Confining the equilibrium size of ¹Σ⁺ in two electrons on charges 3/2 and 1

Two electrons move in the continuum around fixed point charges: X(1) and X(2) are a distance R apart. In atomic units Ĥ = h₁ + h₂ + 1/r₁₂ + C/R, with h = −∇²/2 − (3/2)/r_X(1) − 1/r_X(2). Here C/R is the centres' exact repulsion, so C is 1.5. The point group is C∞v, of whose rotations about the z axis only multiples of 45° are used to sort the states. E(R) is the lowest level in ¹Σ⁺ (totally symmetric). Where is its minimum?

Bounds are rounded outwards (lower ones down, upper ones up), and each chord's constant term comes from its rounded slope. Gaps and percentages come from the printed numbers, and the gaps are rounded up.

At each size, h is replaced by certified lower bounds on its levels, and 1/r₁₂ by the smaller (Q r₁₂ Q)⁻¹ on a set Q of orbital pairs. That is Bazley's lower bound on E, and it also gives a ρ below the next level. A normalized ψ of K correlated Gaussians gives the upper bound λ, with residual r = (Ĥ − λ)ψ. For a shift c that makes Ĥ + c positive, (Ĥ − E)(Ĥ − ρ)/(Ĥ + c) ≥ 0. This weighted form of Temple's inequality puts E within the gap μ(ρ + c)/(ρ − λ) of λ, for a certified μ ≥ ⟨r|(Ĥ + c)⁻¹|r⟩, rounded up far enough to cover the rounding of λ. An uncertified scan with a small basis locates the well and guides the choice of sizes. At R = 1.33, where ρ = −1.161 and c = 6.073:

K | λ | weighted gap
8 | −1.876 | 0.0258·4.912/0.715 ≤ 0.178
16 | −1.8856 | 0.00440·4.912/0.7246 ≤ 0.0299
32 | −1.88736 | 0.000634·4.912/0.72636 ≤ 0.00429
64 | −1.887603 | 5.42×10⁻⁵·4.912/0.726603 ≤ 0.000367
128 | −1.8876229 | 4.12×10⁻⁶·4.912/0.7266229 ≤ 0.0000279
256 | −1.88762432 | 5.10×10⁻⁷·4.912/0.72662432 ≤ 0.00000345

The well's lowest upper bound is U = −1.88762432, at R = 1.33. Other sizes, each with its own c, can do with fewer Gaussians where they lie well above that:

R | Bazley | ρ | K | λ | weighted gap | best lower bound L | seconds
0.4 | −0.5363 | 0.721 | 8 | −0.475 | 0.0227·7.371/1.196 ≤ 0.140 | −0.5363 | 4.0
0.85 | −1.7940 | −0.804 | 32 | −1.75682 | 0.000572·5.632/0.95282 ≤ 0.00339 | −1.76021 | 4.7
1.14 | −1.9121 | −1.061 | 64 | −1.874668 | 5.15×10⁻⁵·5.224/0.813668 ≤ 0.000331 | −1.874999 | 5.7
1.255 | −1.9233 | −1.127 | 128 | −1.8858765 | 4.01×10⁻⁶·5.078/0.7588765 ≤ 0.0000269 | −1.8859034 | 11
1.302 | −1.9242 | −1.148 | 128 | −1.8873839 | 3.89×10⁻⁶·4.9/0.7393839 ≤ 0.0000258 | −1.8874097 | 11
1.32 | −1.9238 | −1.156 | 256 | −1.88759078 | 5.21×10⁻⁷·4.908/0.73159078 ≤ 0.00000350 | −1.88759428 | 25
1.326 | −1.9235 | −1.159 | 256 | −1.88761761 | 5.06×10⁻⁷·4.91/0.72861761 ≤ 0.00000341 | −1.88762102 | 25
1.33 | −1.9237 | −1.161 | 256 | −1.88762432 | 5.10×10⁻⁷·4.912/0.72662432 ≤ 0.00000345 | −1.88762777 | 28
1.336 | −1.9236 | −1.163 | 256 | −1.88761796 | 5.17×10⁻⁷·4.915/0.72461796 ≤ 0.00000351 | −1.88762147 | 25
1.342 | −1.9233 | −1.166 | 256 | −1.88759227 | 5.66×10⁻⁷·4.917/0.72159227 ≤ 0.00000386 | −1.88759613 | 30
1.36 | −1.9228 | −1.173 | 256 | −1.88740383 | 4.80×10⁻⁷·4.925/0.71440383 ≤ 0.00000331 | −1.88740714 | 27
1.41 | −1.9204 | −1.192 | 128 | −1.8860805 | 4.52×10⁻⁶·4.945/0.6940805 ≤ 0.0000323 | −1.8861128 | 10
1.55 | −1.9143 | −1.239 | 64 | −1.877556 | 6.11×10⁻⁵·4.794/0.638556 ≤ 0.000459 | −1.878015 | 5.2
1.95 | −1.8661 | −1.342 | 64 | −1.834897 | 7.26×10⁻⁵·4.689/0.492897 ≤ 0.000691 | −1.835588 | 5.3
3 | −1.7502 | −1.506 | 32 | −1.7237 | 0.000814·4.594/0.2177 ≤ 0.0172 | −1.7409 | 4.5
5.5 | −1.6350 | −1.596 | 8 | −1.620 | 0.0105·4.732/0.024 ≤ 2.071 | −1.6350 | 4.0

Scaling lengths by R turns R²Ĥ into a kinetic energy plus R times a fixed potential, so R²E is concave and lies above its chords. Between sizes a and b, R²(E − U) is therefore at least its own chord less |U|(R − a)(b − R). Give each size with L > U the reach w = R√((L − U)/|U|), rounded down. By Cauchy–Schwarz, E stays above U between two sizes whose reaches add up to more than the step between them:

R | L − U | w | w + next w, against the step
0.4 | 1.35132432 | 0.338 | 0.558 > 0.45
0.85 | 0.12741432 | 0.22 | 0.3132 > 0.29
1.14 | 0.01262532 | 0.0932 | 0.131 > 0.115
1.255 | 0.00172092 | 0.0378 | 0.0516 > 0.047
1.302 | 0.00021462 | 0.0138 | 0.01906 > 0.018
1.32 | 0.00003004 | 0.00526 | 0.00701 > 0.006
1.326 | 0.00000330 | 0.00175 | —
1.33 | −0.00000345 | no reach | —
1.336 | 0.00000285 | 0.00164 | 0.00682 > 0.006
1.342 | 0.00002819 | 0.00518 | 0.01968 > 0.018
1.36 | 0.00021718 | 0.0145 | 0.0543 > 0.05
1.41 | 0.00151152 | 0.0398 | 0.1498 > 0.14
1.55 | 0.00960932 | 0.11 | 0.433 > 0.4
1.95 | 0.05203632 | 0.323 | 1.159 > 1.05
3 | 0.14672432 | 0.836 | 2.846 > 2.5
5.5 | 0.25262432 | 2.01 | —

For small R, uniting the centres and dropping the electrons' repulsion (1s², charge 5/2) gives E ≥ −6.25 + 1.5/R, which is at least −1.25 up to R = 0.3. Its reach there is 0.174, and 0.512 > 0.1 joins it to R = 0.4. Over R ≤ 5.5, then, E is lowest between R = 1.326 and 1.336 (±0.38%), which proves a local minimum. The chords there, rounded down to R²E ≥ 3.33292881 − 5.01650645R and 3.35159543 − 5.03054150R, keep E above −1.8876294 and −1.8876345, so that minimum is in [−1.8876345, −1.88762432]. Reaching R = 5.5 from there costs at least 0.25262432. The minimum is between 0.26262432 and 0.2626345 below separated centres with one 1s electron on a charge 3/2 and one 1s electron on a charge 1 (−9/8 − 1/2 = −1.625), a depth known to ±0.0019%. Bazley's bounds alone first exceed U at R = 0.85 and 1.95, going outwards.